NH⁷⁺ at a bond length of 0.4: finding a lower bound with a short, complete proof

An electron moves around two fixed nuclei on the z axis: A, of charge 7, at z = −0.2, and B, of charge 1, at z = 0.2. Its distances are a from A and b from B. E is the ground-state energy. In atomic units, without the constant Coulomb energy between A and B,
  H = −∇²/2 + V, with V = −7/a − 1/b.
A large variational calculation gives a computed E, which guides the searches but is not used in the proofs. The task is to prove a lower bound without a basis set, and to find an upper bound.

Use the prolate spheroidal coordinates λ = 5(a + b)/2 and μ = 5(a − b)/2, and let p = λ² − μ², so that λ ≥ 1, −1 ≤ μ ≤ 1 and V = 30μ/p − 40λ/p. The lowest state is unique and has no nodes, so it is a function of λ and μ. With Δ = ∇²,
  |∇λ|² = 25(λ² − 1)/p, |∇μ|² = 25(1 − μ²)/p, ∇λ·∇μ = 0, Δλ = 50λ/p, Δμ = −50μ/p.

The local energy of φ = exp(−S) is
  W = Hφ/φ = V + ΔS/2 − |∇S|²/2.
For any state ψ of this form, integration by parts gives ⟨ψ|H − W|ψ⟩ = ∫|∇ψ − ψ∇φ/φ|²/2 ≥ 0, so E ≥ inf W (Barta's inequality). Here S must be finite inside the region. It may have cusps, but no kink across a surface, which would add a delta function to W. To be checked by hand, the proof must be short, so allow at most 15 terms in the numerator of W minus a constant, as one fraction in λ and μ. Limits are for ε → 0⁺. Proved bounds are rounded outwards, the window comes from the printed bounds, and its percentage is rounded up.

A beam search adds simple terms to S one at a time, within that limit, with constants sized from the variational calculation. At each step it keeps up to three forms of S, judged by their gap to the computed E and the length of the numerator, and in all it tries about 45. The steps below retrace the winning form, and show in hindsight that all but the last fall short of the final bound. Each new term is compared with others that are picked afterwards, from those that do clearly worse, or from the best few of those that are too long for the search.

Start with S = αλ + βμ, for which
  W = −25α²(λ² − 1)/(2p) − 25β²(1 − μ²)/(2p) + 5(5α − 8)λ/p + 5(6 − 5β)μ/p.
A search over simple configurations finds a few that bound inf W from above.
  At λ = 1 + ε, μ = −1 (at A), εW tends to C₁ = 25α/2 + 25β/2 − 35, which must not be negative.
  At λ = 1/ε + 1, μ = 1 (far away, on the axis, on the side of B), W tends to W₁ = −25α²/2.
  At λ = 1.5, μ = 1 (on the axis, 0.10 from B), W is W₂ = −25α²/2 + 30α − 20β − 24.
So inf W ≤ W₁/3 + 2W₂/3 + 16C₁/15 = −25α²/2 + 100α/3 − 160/3 = −280/9 − 25(3α − 4)²/18. Whatever the coefficients, that is at most −31.1.

Some candidates for a term γf, with all the coefficients optimized (computed):
  f | terms in the numerator | best γ | inf W
  ln(3 + λ² − μ²) | 22 | 0.30 | −28.7
  ln(λ² + μ²) | 19 | no gain (meaning under about 1% of what is left to gain)
  μ⁶ | 11 | −0.031 | −28.9
  ln(2 + μ) | 11 | 0.53 | −28.4
  1/λ | 8 | no gain
Another candidate within the limit, μ⁴, does better at this step. But the winning form has f = ln(2 + μ), for which Δf = (25(μ² − 1)/(2 + μ)² − 50μ/(2 + μ))/p, so that S = αλ + βμ + γ ln(2 + μ) and
  W = −25α²(λ² − 1)/(2p) + 5(5α − 8)λ/p + 5(6 − 5β)μ/p − 25γμ/(p(2 + μ)) − 25γ(1 − μ²)/(2p(2 + μ)²) − 25(1 − μ²)(β + γ/(2 + μ))²/(2p).
A search over simple configurations finds a few that bound inf W from above.
  At λ = 1, μ = −0.75 (between A and B, 0.050 from A), W is W₁ = −25β²/2 − 20βγ − 8γ² + 400α/7 + 300β/7 + 184γ/7 − 1000/7.
  At λ = 2.5, μ = 1 (on the axis, 0.30 from B), W is W₂ = −25α²/2 + 250α/21 − 100β/21 − 100γ/63 − 40/3.
  At λ = 2, μ = −1 (on the axis, 0.20 from A), W is W₃ = −25α²/2 + 50α/3 + 25β/3 + 25γ/3 − 110/3.
  At λ = 2, μ = 1 (on the axis, 0.20 from B), W is W₄ = −25α²/2 + 50α/3 − 25β/3 − 25γ/9 − 50/3.
So inf W ≤ 175W₁/642 + W₂/6 + W₃/6 + 253W₄/642 = −11675α²/1284 − 4375β²/1284 − 1750βγ/321 − 700γ²/321 + 181375α/6741 + 60625β/6741 + 48500γ/6741 − 51850/963, which is concave. Whatever the coefficients, that is at most −28.

Some candidates for a term δf, with all the coefficients optimized (computed):
  f | terms in the numerator | best δ | inf W
  μ³ | 15 | −0.060 | −27.26
  μ⁵ | 19 | −0.026 | −27.43
The winning form has f = μ³, for which Δf = 150(μ − 2μ³)/p, so that S = αλ + βμ + γ ln(2 + μ) + δμ³.
The optimum has α ≈ 1.44, β ≈ 1.02, γ ≈ 0.558 and δ ≈ −0.0598. To leave room to round the coefficients, aim for E ≥ −27.3.

Round the coefficients to fractions one at a time, optimizing the rest again. Repeat with larger denominators, and keep the shortest proof found. With S = 1.44λ + 1.02μ + 0.56 ln(2 + μ) − 0.06μ³,
  p(V + 27.3) = 27.3λ² − 40λ + 30μ − 27.3μ²
  pΔS/2 = 36λ − 30μ + 9μ³ − 14μ/(2 + μ) − 7/(2 + μ)² + 7μ²/(2 + μ)²
  p|∇S|²/2 = 25.92(λ² − 1) + 12.5(1 − μ²)(1.02 − 0.18μ² + 0.56/(2 + μ))²
The variables separate, as p(W + 27.3) = F + G with
  F = 25.92 − 4λ + 1.38λ²
  G = −27.3μ² + 9μ³ − 14μ/(2 + μ) − 7/(2 + μ)² + 7μ²/(2 + μ)² − 12.5(1 − μ²)(1.02 − 0.18μ² + 0.56/(2 + μ))²
Numerically, F is lowest near λ = 1.45, at 23.021, and G near μ = 1.00, at −22.967. As p > 0, it is enough to prove F ≥ 23 and G ≥ −23.
Clearing the denominators of F,
  N = 50(F − 23) = 146 − 200λ + 69λ²
Put λ = 1 + w, with w ≥ 0. Then
  N = 15 − 62w + 69w²
    Its terms come closest to cancelling near w = 0.47, so try simple squares, including some that are small there, and choose among them by linear programming:
    = 2(6 − 13w)²/5 + 3/5 + 2w/5 + 7w²/5
Clearing the denominators of G,
  M = 200(2 + μ)²(23 + G) = 100 − 460μ + 339μ² + 2796μ³ + 255μ⁴ − 2700μ⁵ − 675μ⁶ + 324μ⁷ + 81μ⁸
Put μ = 2v − 1, with 0 ≤ v ≤ 1. Then
  M = 140 − 3200v + 23280v² − 39360v³ − 32640v⁴ + 115776v⁵ − 43200v⁶ − 41472v⁷ + 20736v⁸
    = 28(1 − v²)(5 − 58v + 80v²)²/5 + 4v(1 − v)(3 − 35v + 50v²)² + 380v³(1 − v²)(3 − 8v + 5v²)² + 100v²(1 − 3v²)²(1 − v)²(10 + 9v) + v(1 − v)²(12 + 60v² + 90v³ + 91v⁴ + 1092v⁵ + 1778v⁶) + v⁵(1 − v²)(37 + 400v²) + 8v²/5 + 28v³ + 42v⁴/5 + 22v⁹
In the final forms, every term is a product of squares and of factors that are nonnegative in the allowed ranges, so W ≥ −27.3 everywhere, and E ≥ −27.3.

For an upper bound, try ψ = P exp(−S), with S = αλ and P a polynomial. With the parameters optimized (computed), a constant polynomial gives −19.208. Add up to three more terms, one at a time, for as long as each closes at least 5% of the gap to the computed E and leaves the working short.
For the first of them, 10 candidates are tried. The best, and a few of those that do clearly worse, would give:
  μ⁴: −19.399
  λμ²: −19.419
  μ³: −22.535
  λ³: −19.211
  μ: −25.050
Keep μ.
The other nine are tried for the next term, and are listed in the same way:
  λ: −25.050
  λ²μ²: −26.006
  μ²: −26.792
  λμ²: −26.578
Keep μ².
The other eight are tried for the next term, and are listed in the same way:
  λ²μ²: −26.792
  μ³: −26.987
  λμ: −26.792
Keep μ³.

Take S = 10λ/7 and P = 26 − 34μ + 27μ² − 12μ³. By the variational principle E ≤ ⟨WP² + |∇P|²/2⟩/⟨P²⟩, where ⟨X⟩ is the mean of X with weight exp(−2S). Here
  W = V + ΔS/2 − |∇S|²/2 = 10(125 − 21λ + 147μ − 125λ²)/(49p)
  P² = 676 − 1768μ + 2560μ² − 2460μ³ + 1545μ⁴ − 648μ⁵ + 144μ⁶
  |∇P|²/2 = 50(289 − 918μ + 1052μ² − 54μ³ − 1017μ⁴ + 972μ⁵ − 324μ⁶)/p
The volume element is proportional to λ² − μ², with μ from −1 to 1 and λ from 1 to ∞. Every integrand is then a polynomial times exp(−kλ), and the integrals Aₙ of λⁿ exp(−kλ) obey Aₙ = A₀ + nAₙ₋₁/k.
With the exact means, ⟨P²⟩ ≈ 1639.00 and ⟨WP² + |∇P|²/2⟩ ≈ −44231.3, which proves E ≤ −26.986.

Together, −27.3 ≤ E ≤ −26.986, a window of 0.314. The continuum starts at 0, so the state is bound, and the window is at most 1.2% of its binding energy.